Casimir bounds for Mn₁₂ as a 12-site fragment of the face-centred cubic lattice

All 12 sites are Mn³⁺ (s = 2). H = Σ J Sᵢ·Sⱼ over 18 bonds (model values, cm⁻¹):
J = 20 on 2–4, 2–5, 3–4, 3–6, 7–10, 8–11, 9–10, 9–11
J = 12 on 1–3, 1–4, 4–5, 8–9, 9–12, 10–12
J = −8 on 4–6, 5–7, 6–8, 7–9
Bound E₀, the lowest of its 2.4×10⁸ energies, by splitting H into solvable pieces.

Bounds are rounded outwards (lower ones down, upper ones up). Gaps, the slack and its shares come from the printed numbers.

If H is a sum of pieces, E₀ is at least the sum of their lowest eigenvalues. S(A) sums the spins on the sites A, so S(A)² = Σ s(s+1) + 2Σ Sᵢ·Sⱼ. Two such spins of sizes a and b, coupled to c (written a ⊗ b → c), have S(A)·S(B) = [c(c+1) − a(a+1) − b(b+1)]/2. Images are under (1 12)(2 11)(3 10)(4 9)(5 8)(6 7).

Minimizing each bond, E₀ ≥ −6×12×2×(2 + 1) − 8×20×2×(2 + 1) − 4×8×2×2 = −1520. That would need S₄·S(1,2,3,5) = −4×6 = −24, below its minimum −18.

A star is a site with some of its neighbours. A linear program shares the couplings among stars:
  12 S₃·S(1,4,6) ≥ −12×2×(6 + 1) = −168; likewise S₁₀·S(7,9,12)
  20 S₂·S(4,5) ≥ −20×2×(4 + 1) = −200; likewise S₁₁·S(8,9)
  8 S₃·S(4,6) ≥ −8×2×(4 + 1) = −80; likewise S₁₀·S(7,9)
  12 S₄·S(1,5) ≥ −12×2×(4 + 1) = −120; likewise S₉·S(8,12)
  −8 S₄·S₆ ≥ −8×2×2 = −32; likewise S₇·S₉
  −8 S₅·S₇ ≥ −8×2×2 = −32; likewise S₆·S₈
Pairs in several pieces get their full J: 12 + 8 = 20 on 3–4, 3–6 (and pairs equivalent by symmetry). So E₀ ≥ −2×168 − 2×200 − 2×80 − 2×120 − 2×32 − 2×32 = −1264. No weights do better: ⟨Sᵢ·Sⱼ⟩ = −4 on 1–3, 2–4, 3–4, 4–5, 8–9, 9–10, 9–11, 10–12; −6 on 1–4, 2–5, 3–6, 7–10, 8–11, 9–12; 4 on 4–6, 5–7, 6–8, 7–9 obeys all such inequalities at this energy. But it makes S(1,3,4)² = 18 + 2×(−2×4 − 6) = −10, below its minimum 0.

Adding triangles:
  6 S(1,3,4)² ≥ 0; likewise S(9,10,12)²
  8 S₂·S(4,5) ≥ −8×2×(4 + 1) = −80; likewise S₁₁·S(8,9)
  6 S(2,4,5)² ≥ 0; likewise S(8,9,11)²
  8 S₃·S(4,6) ≥ −8×2×(4 + 1) = −80; likewise S₁₀·S(7,9)
  12 S₃·S₆ ≥ −12×2×(2 + 1) = −72; likewise S₇·S₁₀
  −8 S₄·S₆ ≥ −8×2×2 = −32; likewise S₇·S₉
  −8 S₅·S₇ ≥ −8×2×2 = −32; likewise S₆·S₈
Pairs in several pieces get their full J: 12 + 8 = 20 on 2–4, 2–5, 3–4, 3–6 (and pairs equivalent by symmetry). Subtract the squares' s(s+1) terms, 72×6 = 432. So E₀ ≥ −2×80 − 2×80 − 2×72 − 2×32 − 2×32 − 432 = −1024. Bicliques such as S(1,6)·S(3,4) gain nothing.

S(A)², S(B)² and S(A)·S(B) commute, so mixed pieces are solvable too, bonded or not:
  12 S₃·S(1,4,6) + 3 S(1,4,6)² is least at 2 ⊗ 4 → 2: 12×(−10) + 3×20 = −60 [2 images]
  20 S₂·S(4,5) + 6 S(4,5)² is least at 2 ⊗ 3 → 1: 20×(−8) + 6×12 = −88 [2 images]
  8 S₃·S(4,6) − 4 S(4,6)² is least at 2 ⊗ 4 → 2: 8×(−10) − 4×20 = −160 [2 images]
  −6 S₆·S(1,4) + 3 S(1,4)² is least at 2 ⊗ 2 → 4: −6×4 + 3×6 = −6 [2 images]
  −8 S₅·S₇ ≥ −8×2×2 = −32; likewise S₆·S₈
Pairs in several pieces get their full J: 2×6 = 12 on 1–4; 6 − 6 = 0 on 1–6; 12 + 8 = 20 on 3–4, 3–6; 6 − 6 − 8 = −8 on 4–6 (and pairs equivalent by symmetry). Subtract the squares' s(s+1) terms, 38×6 = 228. So E₀ ≥ −2×60 − 2×88 − 2×160 − 2×6 − 2×32 − 228 = −920.

Any state's mean energy bounds E₀ from above. A collinear state with 4…9 down frustrates 1–3, 4–5, 8–9, 10–12 and gives −8×80 − 2×48 − 4×32 + 4×48 = −672. In a coupled state Sᵢ acts as gᵢS(A) (projection theorem), with g = 1 at first. Joining A to B adds the energy K times the product S(A)·S(B), where K = Σ J gᵢgⱼ over the bonds between them:
  Align S(1,12) to 4: g = 1/2.
  Align S(4,6) to 4: g = 1/2, inner bonds −8×4 = −32.
  Align S(7,9) to 4: g = 1/2, inner bonds −8×4 = −32.
  S(7,9) with S₁₀, 4 ⊗ 2 → 2: product (6 − 20 − 6)/2 = −10, K = 2×20×(1/2) = 20, energy −200; g scales by (20 − 10)/6 = 5/3 and −2/3.
  S(7,9,10) with S₈, 2 ⊗ 2 → 4: product (20 − 6 − 6)/2 = 4, K = 12×(5/6) = 10, energy 40; g scales by 1/2 and 1/2.
  S(7,8,9,10) with S₁₁, 4 ⊗ 2 → 2: product (6 − 20 − 6)/2 = −10, K = 20×(1/2) + 20×(5/12) = 55/3, energy −550/3; g scales by (20 − 10)/6 = 5/3 and −2/3.
  S(1,12) with S(7…11), 4 ⊗ 2 → 2: product (6 − 20 − 6)/2 = −10, K = 12×(1/2)×(25/36) + 12×(−5/9)×(1/2) = 5/6, energy −25/3; g scales by (20 − 10)/6 = 5/3 and −2/3.
  S₃ with S(4,6), 2 ⊗ 4 → 2: product (6 − 6 − 20)/2 = −10, K = 2×20×(1/2) = 20, energy −200; g scales by (6 − 10)/6 = −2/3 and 5/3.
  S(1,7…12) with S₂, 2 ⊗ 2 → 4: product (20 − 6 − 6)/2 = 4, K = 0, energy 0; g scales by 1/2 and 1/2.
  S(1,2,7…12) with S₅, 4 ⊗ 2 → 2: product (6 − 20 − 6)/2 = −10, K = 20×(1/2) − 8×(−25/108) = 320/27, energy −3200/27; g scales by (20 − 10)/6 = 5/3 and −2/3.
  S(1,2,5,7…12) with S(3,4,6), 2 ⊗ 2 → 0: product (0 − 6 − 6)/2 = −6, K = 12×(−2/3)×(25/36) + 12×(25/36)×(5/6) + 20×(5/6)×(5/6) + 12×(−2/3)×(5/6) − 8×(−25/54)×(5/6) = 1895/162, energy −1895/27.
So E₀ ≤ −2×32 − 2×200 + 40 − 550/3 − 25/3 − 3200/27 − 1895/27 = −21718/27, with S = 0.

method | certified E₀ | relative gap to −838.69
18 bonds | ≥ −1520.00 | 81%
+ 80 stars | ≥ −1264.00 | 51%
+ 6 triangles | ≥ −1024.00 | 22%
+ 2 bicliques | ≥ −1024.00 | 22%
10 pieces as above | ≥ −920.00 | 9.7%
SDP, ⟨O†O⟩ ≥ 0 for O linear in the spins (36 moments, <0.1 s) | ≥ −1049.52 | 25%
SDP, O quadratic (1167 moments, 1 s) | ≥ −851.79 | 1.6%
collinear | ≤ −672.00 | 20%
coupled | ≤ −804.37 | 4.1%
matrix-product state (80 multiplets kept, S = 0, 3 s) | ≤ −838.69 | 0

Uncertified ⟨Sᵢ·Sⱼ⟩, averaged over images, in the matrix-product state (coupled state in brackets): −0.32 (2.78) on 1–3, −2.30 (−3.47) on 1–4, −3.71 (−4.17) on 2–4, −4.50 (−5.00) on 2–5, −4.14 (−5.00) on 3–4, −5.05 (−5.00) on 3–6, 1.26 (3.33) on 4–5, 3.57 (4.00) on 4–6, 3.32 (2.31) on 5–7. The last split's slack, −838.69 + 920 = 81.31, divides among its pieces by how far their means in that state (from unrounded correlations) exceed their minima:
piece | mean | minimum | share with images
20 S₂·S(4,5) + 6 S(4,5)² | −77 | −88 | 27%
8 S₃·S(4,6) − 4 S(4,6)² | −150.1 | −160 | 24%
−6 S₆·S(1,4) + 3 S(1,4)² | 3.0 | −6 | 22%
−8 S₅·S₇ | −26.6 | −32 | 13%
12 S₃·S(1,4,6) + 3 S(1,4,6)² | −54.7 | −60 | 13%
Rounding makes the shares total 99%.